Three different atoms in a one-dimensional trap

Atoms A, B and C of masses 2, 6 and 3 move on a continuous line, each in a harmonic trap with ħ = ω = 1. Pairs repel by gδ(x − x′), with g(AB) = 5, g(AC) = 3 and g(BC) = 0.5. E is the second level of even parity of the internal motion, without the centre of mass's ½.

Bounds are rounded outwards (lower ones down, upper ones up). Gaps come from the printed numbers.

In mass-scaled coordinates this is a plane oscillator, where a pair of reduced mass μ makes a δ line of strength γ = g√μ: 5√(3/2) = 6.1237 for AB, 3√(6/5) = 3.2863 for AC and 0.5√2 = 0.70711 for BC. Each ordering fills a wedge of angle φ, with cos²φ = (3/2) × (6/5)/2² = 9/20 (47.87°) for BAC, cos²φ = (3/2) × 2/6² = 1/12 (73.22°) for ABC and cos²φ = (6/5) × 2/3² = 4/15 (58.91°) for ACB. Free levels are 1, 3, 3, 3, 5, 5, 5, 5, …, and hard cores on all three pairs give 1 + 180°/58.91° in ACB, so 3 ≤ E ≤ 4.056.

In the free states with (2, 0), (1, 1) and (0, 2) quanta along and across AB, √π V = 6.1237 × [[1, 0, 0], [0, 0, 0], [0, 0, 1/2]] + 3.2863 × [[0.3537, 0.1231, 0.3712], [0.1231, 297/400, 0.2287], [0.3712, 0.2287, 0.4037]] + 0.70711 × [[41/96, 0.1466, 11/96], [0.1466, 11/48, −0.3420], [11/96, −0.3420, 27/32]] ≈ [[7.588, 0.508, 1.301], [0.508, 2.602, 0.510], [1.301, 0.510, 4.985]], with eigenvalues 2.485, 4.485 and 8.206, so first order estimates 3 + 2.485/√π = 4.402, beyond even the hard-core value.

Weinstein weakens each line by letting it act on only n Hermite modes. With G their free resolvent, each negative eigenvalue of 1/γ + G(ε) is a level lifted above ε. Take ε = 3.14 and the mode exp(−x²/2), which leaves 2.64 for the motion across. On one line G = Γ(−1.07)/2Γ(−0.57) = −1.9308. Between lines √π G = Σⱼ C(2j, j) 4⁻ʲ cos²ʲφ/(2j + 1 − ε):
AB and AC: −1/2.14 − (9/40)/0.14 + (243/3200)/1.86 + (729/25600)/3.86 + 0.0112/5.86 + …, so the whole series gives G = −1.1416
AB and BC: −1/2.14 − (1/24)/0.14 + (1/384)/1.86 + (5/27648)/3.86 + 1.32×10⁻⁵/5.86 + …, so G = −0.4307
AC and BC: −1/2.14 − (2/15)/0.14 + (2/75)/1.86 + (4/675)/3.86 + (14/10125)/5.86 + …, so G = −0.7918.
On AB, AC and BC, 1/γ + G = [[0.1633 − 1.9308, −1.1416, −0.4307], [−1.1416, 0.3043 − 1.9308, −0.7918], [−0.4307, −0.7918, 1.4142 − 1.9308]], with eigenvalues −3.13, −0.703 and −0.082. Of four free levels under 3.14, one can stay, so E ≥ 3.14. At 3.19, [[−1.227, −0.896, −0.381], [−0.896, −1.086, −0.644], [−0.381, −0.644, 0.024]] lifts two of four, too few.

Rayleigh–Ritz with polynomials in each wedge's polar coordinates gives upper bounds. Gaps are relative to the shift from 3, about 0.569.
n | trial functions | lower | upper | gap | time
1 | hard cores | 3.14 | 4.06 | 162% | 60 ms
2 | 19 | 3.568 | 3.608 | 7.0% | 70 ms
4 | 61 | 3.56888 | 3.56901 | 0.023% | 90 ms
8 | 127 | 3.568952 | 3.568973 | 0.0037% | 0.13 s
16 | 271 | 3.5689662 | 3.5689724 | 0.0011% | 0.29 s
32 | 433 | 3.5689703 | 3.5689724 | 0.00037% | 0.85 s
So 3.5689703 ≤ E ≤ 3.5689724. Eight modes give 3.208 without AB (whose trial ⟨V⟩ is 0.020), 3.078 without AC (whose trial ⟨V⟩ is 0.146) and 3.553 without BC (whose trial ⟨V⟩ is 0.014).

The same methods enclose the other low levels of this symmetry.
level | free | bounds (lower at n = 8) | all cores hard
lowest | 1 | [2.5481, 2.5494] | 1 + 180°/73.22° ≈ 3.458 in ABC
third | 3 | [4.19795, 4.19808] | 1 + 180°/47.87° ≈ 4.760 in BAC
fourth | 3 | [4.4588, 4.4622] | 3 + 180°/73.22° ≈ 5.458 in ABC
fifth | 5 | [5.201769, 5.201781] | 1 + 360°/73.22° ≈ 5.917 in ABC
sixth | 5 | [5.535997, 5.536057] | 3 + 180°/58.91° ≈ 6.056 in ACB

Scaling all couplings:
g(AB), g(AC), g(BC) | lower at n = 16 | upper
0.5, 0.3, 0.05 | 3.1307304 | 3.1307312
2.5, 1.5, 0.25 | 3.4306039 | 3.4306085
10, 6, 1 | 3.6832331 | 3.6832417
50, 30, 5 | 3.9138918 | 3.9138962